Temple and Lehmann bounds for an ion with a frozen exponential core in the d wave

In the continuum in three dimensions, H = −½∇² + V(r) in atomic units, with V(r) = −2/r − 2(1/r + 6)e^(−12r). Bound the lowest level E with ℓ = 2, using N-term polynomials in r times r³ e^(−0.7r) or in r² times r³ e^(−0.06r²) as reduced radial functions. Errors are relative to the binding energy.

Bounds are rounded outwards (lower ones down, upper ones up), and Temple's parameter ρ is rounded down. Errors and the gap come from the printed numbers.

Temple's bound, E ≥ ⟨H⟩ − σ²/(ρ − ⟨H⟩) with σ² = ⟨H²⟩ − ⟨H⟩², follows from (H − E)(H − ρ) ≥ 0. It needs a ρ above ⟨H⟩ and no higher than the rest of this sector's spectrum. Interval arithmetic shows V + 3/r² ≥ −0.11111 + 0.014207625/sinh²(0.15r) − 0.352512 sech²(0.15r). That Pöschl–Teller potential, a constant plus ½[α²s(s − 1)/sinh²(αr) − α²b(b + 1) sech²(αr)] with α = 0.15, s = 1.73 and b = 5.12, adds ½[−α²(b − s − 2n)²] to that constant for n nodes. It therefore has its second level at −0.11111 + ½[−(0.15·1.39)²] ≈ −0.13285, so take ρ = −0.133. For reference, node counting gives −0.222223878 < E < −0.222223877. The tables give the N-term Ritz upper bound, that state's variance and Temple bound, and Lehmann's lower bound. Brackets give errors from the middle of the node count's interval.

For u = r³ e^(−0.7r), Hu/u = 0.1/r − 0.245 − 2e^(−12r)/r − 12e^(−12r). ⟨1/r⟩ = 7/30 ≈ 0.233333, ⟨e^(−12r)/r⟩ = 823543/2713751465070 ≈ 3.03470×10⁻⁷ and ⟨e^(−12r)⟩ = 823543/6060711605323 ≈ 1.35882×10⁻⁷, so ⟨H⟩ ≈ −0.2216689. The square is 0.01/r² − 0.049/r + 0.060025 − 0.4e^(−12r)/r² − 1.42e^(−12r)/r + 5.88e^(−12r) + 4e^(−24r)/r² + 48e^(−24r)/r + 144e^(−24r), so ⟨H²⟩ ≈ 0.0006533 − 0.0114333 + 0.0600250 − 0.0000003 − 0.0000004 + 0.0000008 + 0.0000001 + 0.0000003 + 0.0000002 ≈ 0.0492457 and σ² ≈ 0.0001086. Temple subtracts 0.0001086/0.08867 ≈ 0.001225.
With u normalized and ru added, the matrices of 1, H and H² are S ≈ [[1, 5], [5, 28.5714]], H ≈ [[−0.221669, −1.125], [−1.125, −6]] and G ≈ [[0.0492457, 0.250206], [0.250206, 1.33301]]. From the unrounded entries, Ritz's equation is λ² + 0.303348270λ + 0.0180280916 ≈ 0. Lehmann's bound, the best Temple bound in the span, is the root below ρ of det(G − ρH − λ(H − ρS)), here λ² + 0.0977402818λ − 0.0276658066 ≈ 0.
N | Ritz | its σ² | its Temple bound | Lehmann
1 | −0.221668 (0.25%) | 0.000109 | −0.22290 (0.30%) | −0.22290 (0.30%)
2 | −0.2222216 (0.0010%) | 1.40×10⁻⁶ | −0.222238 (0.0064%) | −0.2222314 (0.0034%)
3 | −0.222223863 (6.5×10⁻⁶%) | 4.763×10⁻⁷ | −0.2222293 (0.0024%) | −0.2222292 (0.0024%)
At N = 3, the Ritz state's innermost 1% of probability carries over 99% of σ², and its outermost 1% carries under 1%. The node count's ρ = −0.1251 would take Lehmann's bound to −0.2222288 (0.0022%).

For u = r³ e^(−0.06r²), Hu/u = −2/r + 0.42 − 0.0072r² − 2e^(−12r)/r − 12e^(−12r). ⟨1/r⟩ = 16√3/(75√π) ≈ 0.2084704, ⟨r²⟩ = 175/6 ≈ 29.16667, ⟨e^(−12r)/r⟩ ≈ 1.398516×10⁻⁸ and ⟨e^(−12r)⟩ ≈ 6.912976×10⁻⁹, so ⟨H⟩ ≈ −0.206941. The square is 4/r² − 1.68/r + 0.1764 + 0.0288r − 0.006048r² + 0.00005184r⁴ + 8e^(−12r)/r² + 46.32e^(−12r)/r − 10.08e^(−12r) + 0.0288r e^(−12r) + 0.1728r²e^(−12r) + 4e^(−24r)/r² + 48e^(−24r)/r + 144e^(−24r), so ⟨H²⟩ ≈ 0.19200000 − 0.35023028 + 0.17640000 + 0.15009869 − 0.17640000 + 0.05670000 + 0.00000027 + 0.00000065 − 0.00000007 + 1×10⁻¹⁰ + 5×10⁻¹⁰ + 4×10⁻⁹ + 0.00000001 + 0.00000001 ≈ 0.04856928 and σ² ≈ 0.0057447. Temple subtracts 0.0057447/0.073941 ≈ 0.07769.
Adding r²u gives S ≈ [[1, 29.1667], [29.1667, 1093.75]], H ≈ [[−0.206941, −6.04852], [−6.04852, −190.68]] and G ≈ [[0.0485693, 1.37322], [1.37322, 42.9471]]. From the unrounded entries, Ritz's equation is λ² + 0.264101λ + 0.0118280 ≈ 0. Lehmann's is λ² + 0.158339λ − 0.0342082 ≈ 0.
N | Ritz | its σ² | its Temple bound | Lehmann
1 | −0.206 (7.3%) | 0.00574 | −0.285 (28%) | −0.285 (28%)
2 | −0.206 (7.3%) | 0.00571 | −0.285 (28%) | −0.281 (26%)
3 | −0.2177 (2.0%) | 0.00343 | −0.259 (17%) | −0.246 (11%)
4 | −0.2180 (1.9%) | 0.00340 | −0.258 (16%) | −0.246 (11%)
6 | −0.2204 (0.82%) | 0.00234 | −0.248 (12%) | −0.236 (6.2%)
8 | −0.22133 (0.40%) | 0.00171 | −0.241 (8.4%) | −0.2317 (4.3%)
At N = 8 (1.6 s), the Ritz state's innermost 1% of probability carries 67% of σ², and its outermost 1% carries 3%.

With ρ = −0.133, the tables give at best −0.2222292 ≤ E ≤ −0.222223863, a gap of 0.0024%.